Weighted cluster bounds for the Hubbard model on the two-leg ladder at n = 1

Spin-½ electrons move on an infinite one-dimensional lattice with sites A and B in each cell. Each cell's bonds, with the far end's cell offset in brackets, are of two types:
  α (legs): A–A(1), B–B(1)
  β (rungs): A–B
Each site has three bonds.

  H = −Σ_bonds t T_ij + Σ_sites (U/2) q_i²,

with T_ij = Σ_σ (c†_iσ c_jσ + h.c.) and q_i = n_i − 1. Here t = 1 and U = 6. There is n = 1 electron per site, and e is the ground-state energy per site. How well do clusters of 2 to 8 sites, and stars, bound e from below?

Bounds are rounded outwards (lower ones down, upper ones up), and levels are rounded down unless marked “about”. Unless stated otherwise, gaps and percentages come from the printed numbers.

Single bonds. Sharing each site's terms equally among its bonds writes H as a sum of two-site operators h.
  α, 2 per cell: h = −T_12 + (q_1² + q_2²). Its covalent and even ionic singlets form [[0, −2], [−2, 2]]. With N = 0 to 4 electrons the lowest levels are 2, 0, 1 − √5 ≥ −1.2361, 0 and 2.
  β, 1 per cell: the same h as α.
The minima add, so e ≥ [2 × (−1.2361) − 1.2361]/2 ≥ −1.8542.

Stars. Give each site its own terms and half of each of its bonds. Its neighbours then enter through a single orbital 2, with hopping ½√(Σt²).
  Σt² = 3 × 1², so h = −√0.75 T_12 + 3 q_1², with lowest levels 3, 1.5 − √3 ≥ −0.2321, 1.5 − 0.5√21 ≥ −0.7913, 1.5 − √3 ≥ −0.2321 and 3 for N = 0 to 4.
So e ≥ 2 × (−0.7913)/2 = −0.7913.

Upper bounds come from trial states. Uncorrelated sites, filled at random so as to minimize just the on-site terms, have energy 0. A Hartree–Fock state in a doubled cell (local spins up to 0.43, hardly any net spin) gives e ≤ −0.4594. Matrix-product states of bond dimension 16, 40 and 100 give e ≤ −0.5108, −0.5323 and −0.5346. A gap is the distance from a lower bound to −0.5346, relative to the energy 0.5346 gained over the uncorrelated sites.

Anderson's clusters. Averaging a ground state over the lattice's symmetries keeps its energy and gives equivalent terms equal means. All sites are equivalent. So if a cluster operator h has the same total coefficient, for each type of term, as one cell of H, then 2e = ⟨h⟩, which is at least the lowest level λ of h over all sectors of particle number and Sᶻ. Particle–hole symmetry makes a chemical potential unnecessary. A cluster's means refer to the lowest state of h, or to a mixture if there are several. The table gives the lower bound on e when each total is shared equally, and when the shares are optimized. Sites are named by position, so B1 is site B of cell 1.
row | sites | shape | bonds | largest sector | equal weights | optimized | gap | seconds
(a) | A0 B0 A1 | path | 1α 1β | 9 | −1.3578 | −1.1647 | 118% | <0.1
(b) | A0 B0 A1 B1 | 4-ring | 2α 2β | 36 | −1.0227 | −1.0227 | 91% | <0.1
(c) | A0 A1 B1 A2 | star | 2α 1β | 36 | −0.9691 | −0.7808 | 46% | <0.1
(d) | A0 B0 A1 B1 A2 | 4-ring, one dangling site | 3α 2β | 100 | −0.8265 | −0.7164 | 34% | 0.2
(e) | A0 B0 A1 B1 A2 B2 | two 4-rings | 4α 3β | 400 | −0.7559 | −0.6705 | 25% | 0.3
(f) | A0 B0 A1 B1 A2 B2 A3 | two 4-rings, one dangling site | 5α 3β | 1225 | −0.7163 | −0.6193 | 16% | 2
(g) | A0 B0 A1 B1 A2 B2 A3 B3 | three 4-rings | 6α 4β | 4900 | −0.6731 | −0.5837 | 9.2% | 4
Optimized, (e) with 6 sites beats every equal-weight row. At equal size, optimized (c) beats (b) despite having fewer bonds.

Number the sites as listed, from 1. Row (a) has bonds α 13, β 12. Its optimized weights round to
  h = −2 T_13 − T_12 + 4.45 q_1² − 0.05 q_2² + 1.6 q_3².
With 0, 1, 2, … electrons the lowest levels are about 6.00, 0.38, −2.329, −2.329, −2.329, 0.38, 6.00. The proved minimum gives e ≥ −2.3293/2 ≥ −1.1647.

Row (d) has bonds α 13 24 35, β 12 34. Its optimized weights round to
  h = −1.03 T_13 − 0.25 T_24 − 0.72 T_35 − 0.31 T_12 − 0.69 T_34 + 0.93 q_1² + 0.48 q_2² + 4.12 q_3² + 0.3 q_4² + 0.17 q_5².
The levels are about 6.00, 1.36, −0.32, −0.87, −1.20, −1.433, −1.20, −0.87, −0.32, 1.36, 6.00. The proved minimum gives e ≥ −1.4329/2 ≥ −0.7165. A separate certificate, not shown, has less rounded coefficients, and its own minimum over all particle numbers gives −0.7164.

Row (e) has bonds α 13 24 35 46, β 12 34 56. Its optimized weights round to
  h = −2(T_13 + T_24 + T_35 + T_46)/4 − 0.25(T_12 + T_56)/2 − 0.75 T_34 + 1.31(q_1² + q_2² + q_5² + q_6²)/4 + 4.69(q_3² + q_4²)/2.
The levels are about 6.00, 2.73, 0.39, −0.24, −0.77, −1.11, −1.341, −1.11, −0.77, −0.24, 0.39, 2.73, 6.00. The proved minimum gives e ≥ −1.3411/2 ≥ −0.6706. A separate certificate with less rounded coefficients gives −0.6705.

Row (g) has bonds α 13 24 35 46 57 68, β 12 34 56 78. In its certificate, h is the sum over rows of the coefficient times the average of the operators.
operators | equal share | mean at equal shares (uncertified) | optimized coefficient, rounded
T_ij on α bonds, total −2:
  T_13, T_24, T_57, T_68 | 2/3 | 0.95 | −0.99
  T_35, T_46 | 1/3 | 0.83 | −1.01
T_ij on β bonds, total −1:
  T_12, T_78 | 1/2 | 0.57 | −0.09
  T_34, T_56 | 1/2 | 0.35 | −0.91
q_i², total 6:
  q_1², q_2², q_7², q_8² | 1/2 | 0.13 | 0.16
  q_3², q_4², q_5², q_6² | 1/2 | 0.18 | 5.84
The levels are about 6.00, 3.55, 1.44, 0.28, −0.80, −0.93, −1.09, −1.124, −1.167, −1.124, −1.09, −0.93, −0.80, 0.28, 1.44, 3.55, 6.00. The proved minimum gives e ≥ −1.1675/2 ≥ −0.5838. A separate certificate with less rounded coefficients gives −0.5837. Equal weights let ⟨T_12⟩ exceed ⟨T_34⟩ by 0.22, and the optimum brings both to about 0.48.

Reweighting (g) gains 0.0894, or 65% of its gap at equal weights. By the unrounded bounds of separate runs, reweighting only q_i² gives 12% of that gain and only T_ij gives 9%.

The gap 0.0491 of (g) splits among the terms of H by the difference of their uncertified means:
term | coefficient per site | mean in the bound | in the best trial state | part of the gap
T_ij on α bonds | −1 | 0.811 | 0.657 | 0.154
T_ij on β bonds | −0.5 | 0.478 | 0.561 | −0.042
q_i² | 3 | 0.155 | 0.134 | −0.063

Result: −0.5837 ≤ e ≤ −0.5346, a gap of 9.2%. The lower bound comes from the separate certificate for row (g). The best mean-field energy found, −0.4594, is too high by 0.0752 to 0.1243.